Concavity between exact solutions for a sextic potential in two dimensions

(a) A particle in two dimensions has H = −∇² + V with V = r⁶/16 + r⁴/4 − 3r² (ħ²/2m = 1). E₀ is its lowest energy with angular momentum ℓ = 1. Enclose E₀ using nearby potentials whose lowest states are known in closed form.
(b) As in (a), with V = r⁶ + r⁴ − 51r²/4.

Bounds, including those on roots, are rounded outwards (lower ones down, upper ones up). Gaps and percentages come from the rounded numbers as printed.

(a) Writing ψ = re^(iθ)f(r) makes f a radial function in 4 dimensions, with ∇²f = f″ + 3f′/r and weight r³.

Let λ be the coefficient of r² in V, here −3. The lowest level E(λ) is a minimum of linear functions, so it is concave. With φ = e^(−r⁴/16 − r²/4),
  Hφ = [(λ + 5/4)r² + 2]φ
  H(r²φ) = [(λ + 9/4)r⁴ + 4r² − 8]φ
  H(r⁴φ) = [(λ + 13/4)r⁶ + 6r⁴ − 24r²]φ
  H(r⁶φ) = [(λ + 17/4)r⁸ + 8r⁶ − 48r⁴]φ
At λ = −N − 5/4, H keeps polynomials of degree N in r², times φ. The N + 1 eigenfunctions so found have at most N nodes, so they are the lowest.

N = 0, λ = −5/4: E = 2.

N = 1, λ = −9/4: the matrix [[2, −8], [−1, 4]] has the characteristic polynomial E(E − 6), with lowest root 0.

N = 2, λ = −13/4: the matrix [[2, −8, 0], [−2, 4, −24], [0, −1, 6]] has the characteristic polynomial E³ − 12E² + 4E + 96, with lowest root between −2.4434 and −2.4433.

N = 3, λ = −17/4: the matrix [[2, −8, 0, 0], [−3, 4, −24, 0], [0, −2, 6, −48], [0, 0, −1, 8]] has the characteristic polynomial (E − 8)(E³ − 12E² − 76E + 96), with lowest root between −5.3931 and −5.393.

The chord from N = 1 to 2 lies under the curve, so E₀ ≥ (3/4)(−2.4434) ≥ −1.8326. The chord from N = 3 to 2, continued, lies over it: E₀ ≤ (5/4)(−2.4433) − (1/4)(−5.3931) ≤ −1.7058. The chord from N = 0 to 1, continued, lies over it: E₀ ≤ −(3/4)(2) ≤ −1.5.

A rough trial state does no better. Take f = (1 + 3r²)φ with φ = e^(−3r²/4), so that f′/φ = 9r/2 − 9r³/2. Averaging over the normalized φ², ⟨rⁿ⁺²⟩/⟨rⁿ⟩ = (n + 4)/3, so ⟨r²⟩ = 4/3, ⟨r⁴⟩ = 8/3, ⟨r⁶⟩ = 64/9, ⟨r⁸⟩ = 640/27 and ⟨r¹⁰⟩ = 2560/27. Then
  norm = ⟨9r⁴ + 6r² + 1⟩ = 24 + 8 + 1 = 33
  kinetic = ⟨81r⁶/4 − 81r⁴/2 + 81r²/4⟩ = 144 − 108 + 27 = 63
  potential = ⟨9r¹⁰/16 + 21r⁸/8 − 407r⁶/16 − 71r⁴/4 − 3r²⟩ = 160/3 + 560/9 − 1628/9 − 142/3 − 4 = −350/3
and E₀ ≤ (63 − 350/3)/33 = −161/99 < −1.6262.

So −1.8326 ≤ E₀ ≤ −1.7058, a gap of 3.9% of the height above the bottom of the well (3.29). Numerically (uncertified) E₀ ≈ −1.78671. On the same scale the lower bound misses it by 1.4%, and the upper bounds −1.7058, −1.5000 and −1.6262 by 2.5%, 8.7% and 4.9%.

(b) Let λ be the coefficient of r² in V, here −51/4. With φ = e^(−r⁴/4 − r²/4),
  Hφ = [(λ + 23/4)r² + 2]φ
  H(r²φ) = [(λ + 39/4)r⁴ + 4r² − 8]φ
  H(r⁴φ) = [(λ + 55/4)r⁶ + 6r⁴ − 24r²]φ
  H(r⁶φ) = [(λ + 71/4)r⁸ + 8r⁶ − 48r⁴]φ
At λ = −4N − 23/4, H keeps polynomials of degree N in r², times φ.

N = 0, λ = −23/4: E = 2.

N = 1, λ = −39/4: the matrix [[2, −8], [−4, 4]] has the characteristic polynomial E² − 6E − 24, with lowest root 3 − √33, between −2.7446 and −2.7445.

N = 2, λ = −55/4: the matrix [[2, −8, 0], [−8, 4, −24], [0, −4, 6]] has the characteristic polynomial E³ − 12E² − 116E + 528, with lowest root between −8.6065 and −8.6064.

N = 3, λ = −71/4: the matrix [[2, −8, 0, 0], [−12, 4, −24, 0], [0, −8, 6, −48], [0, 0, −4, 8]] has the characteristic polynomial E⁴ − 20E³ − 340E² + 4016E + 9600, with lowest root between −15.642 and −15.6419.

The chord from N = 1 to 2 lies under the curve, so E₀ ≥ (1/4)(−2.7446) + (3/4)(−8.6065) ≥ −7.1411. The chord from N = 3 to 2, continued, lies over it: E₀ ≤ (5/4)(−8.6064) − (1/4)(−15.642) ≤ −6.8475. The chord from N = 0 to 1, continued, lies over it: E₀ ≤ (7/4)(−2.7445) − (3/4)(2) ≤ −6.3028.

A rough trial state does no better. Take f = φ = r⁴ e^(−2r²), so that f′/φ = 4/r − 4r. Averaging over the normalized φ², ⟨rⁿ⁺²⟩/⟨rⁿ⟩ = (n + 12)/8, so ⟨1/r²⟩ = 4/5, ⟨r²⟩ = 3/2, ⟨r⁴⟩ = 21/8 and ⟨r⁶⟩ = 21/4. Then
  kinetic = ⟨16r² − 32 + 16/r²⟩ = 24 − 32 + 64/5 = 24/5
  potential = ⟨r⁶ + r⁴ − 51r²/4⟩ = 21/4 + 21/8 − 153/8 = −45/4
and E₀ ≤ 24/5 − 45/4 = −129/20 = −6.45.

So −7.1411 ≤ E₀ ≤ −6.8475, a gap of 4.3% of the height above the bottom of the well (6.86). Numerically (uncertified) E₀ ≈ −7.03084. On the same scale the lower bound misses it by 1.6%, and the upper bounds −6.8475, −6.3028 and −6.4500 by 2.7%, 11% and 8.5%.